Counting the bound states of a sech-type well in three-dimensional hyperbolic space

(a) A particle in three-dimensional hyperbolic space of curvature −1 has H = −∇² + V with V = −2 sech²r − 4 sech⁶r (ħ²/2m = 1), where r is the distance from a fixed point. How many levels E₀ < E₁ < … lie below the continuum among radial states? Also enclose the highest of them.
(b) As in (a), with V = −2 sech²r − 8 sech⁶r.

Bounds are rounded outwards (lower ones down, upper ones up). Gaps and percentages come from the rounded numbers as printed.

(a) All levels below are those among radial states. Here ∇²ψ = ψ″ + 2ψ′ coth r, with weight sinh²r. Put y = sech²r ∈ (0, 1], so that y′ = −2y tanh r, tanh²r = 1 − y and V = −2y − 4y³. The continuum starts at 1, which is also the min–max value of any level that doesn't exist.

The Pöschl–Teller potential V₀ = −12y has levels eₙ = 1 − (2 − 2n)² for n < 1, and a continuum from 1. Since
  V − V₀ = 10y − 4y³ = y(1 − y)(4 + 4y) + 6y ≥ 0
min–max gives E₁ ≥ 1. So there is at most one level among radial states.

The state ψ = (sech r)^a has ⟨yⁿ⁺¹⟩/⟨yⁿ⟩ = 2(a + n − 1)/(2a + 2n + 1), and kinetic energy 3a²/(2a + 1). So ⟨H⟩ = 3a²/(2a + 1) − 4(a − 1)/(2a + 1) − 32a(a + 1)(a − 1)/((2a + 1)(2a + 3)(2a + 5)), which has a minimum near a = 1.46, and a = 3/2 gives E₀ ≤ 27/16 − 1/2 − 5/16 = 7/8 = 0.875. That is below 1, so the count among radial states is exactly one.

For real W(r), integrating ‖ψ′ + Wψ‖² by parts gives H = A†A + U, with A = d/dr + W and U = V + div W − W², where div W = W′ + 2W coth r. As A†A ≥ 0, E₀ ≥ inf U, and a number lies under U if the difference can be written with no negative term. With W = (a + by²) tanh r, U = 2a − a² + (a² + a − 2)y − (2ab + 2b)y² + (2ab + 5b − 4)y³ − b²y⁴ + b²y⁵, and inf U is largest near a = 1.47 and b = 0.981. For W = (37/25 + 24y²/25) tanh r,
  div W = 74/25 + 37y/25 − 48y²/25 + 24y³/5 and W² = 1369/625 − 1369y/625 + 1776y²/625 − 1776y³/625 + 576y⁴/625 − 576y⁵/625
  U = 481/625 + 1044y/625 − 2976y²/625 + 2276y³/625 − 576y⁴/625 + 576y⁵/625
  U − 481/625 = (576/625)y³(y − 1/2)² + (2132/625)y(y − 372/533)² + 2916y/333125 ≥ 0
so E₀ ≥ 481/625 > 0.769.

So 0.769 ≤ E₀ ≤ 0.875, a gap of 76% of its binding energy (0.140). Numerically (uncertified) E₀ ≈ 0.8600. On the same scale the lower bound misses it by 65%, and the upper by 11%.

(b) Put y = sech²r ∈ (0, 1], so that y′ = −2y tanh r, tanh²r = 1 − y and V = −2y − 8y³.

The Pöschl–Teller potential V₀ = −12y has levels eₙ = 1 − (2 − 2n)² for n < 1, and a continuum from 1. Since
  V − V₀ = 10y − 8y³ = y(1 − y)(8 + 8y) + 2y ≥ 0
min–max gives E₁ ≥ 1. So there is at most one level among radial states.

Take ψ = (1 + y)φ with φ = (sech r)^(7/4), so that ψ′/φ = (−7/4 − 15y/4) tanh r. Averaging over the normalized φ², ⟨yⁿ⁺¹⟩/⟨yⁿ⟩ = (4n + 3)/(4n + 9), so ⟨y⟩ = 1/3, ⟨y²⟩ = 7/39, ⟨y³⟩ = 77/663, ⟨y⁴⟩ = 55/663 and ⟨y⁵⟩ = 209/3315. Then
  norm = ⟨1 + 2y + y²⟩ = 1 + 2/3 + 7/39 = 24/13
  kinetic = ⟨49/16 + 161y/16 + 15y²/16 − 225y³/16⟩ = 49/16 + 161/48 + 35/208 − 5775/3536 = 3283/663
  potential = ⟨−2y − 4y² − 10y³ − 16y⁴ − 8y⁵⟩ = −2/3 − 28/39 − 770/663 − 880/663 − 1672/3315 = −14512/3315
and E₀ ≤ (3283/663 − 14512/3315)/(24/13) = 1903/6120 < 0.311. That is below 1, so the count among radial states is exactly one.

With W = (a + by) tanh r, U = 2a − a² + (a² − 2ab + a − 2)y + (2ab − b² + 3b)y² + (b² − 8)y³, and inf U is largest near a = 1.60 and b = 1.79. For W = (7/4 + 13y/8) tanh r,
  div W = 7/2 + 7y/4 + 39y²/8 and W² = 49/16 + 21y/8 − 195y²/64 − 169y³/64
  U = 7/16 − 23y/8 + 507y²/64 − 343y³/64
  U − 1/8 = 5/16 − 23y/8 + 507y²/64 − 343y³/64 = (1 − y)[(343/64)(y − 82/343)² + 17/2744] ≥ 0
so E₀ ≥ 1/8 = 0.125.

So 0.125 ≤ E₀ ≤ 0.311, a gap of 27% of its binding energy (0.697). Numerically (uncertified) E₀ ≈ 0.3029. On the same scale the lower bound misses it by 26%, and the upper by 1.2%.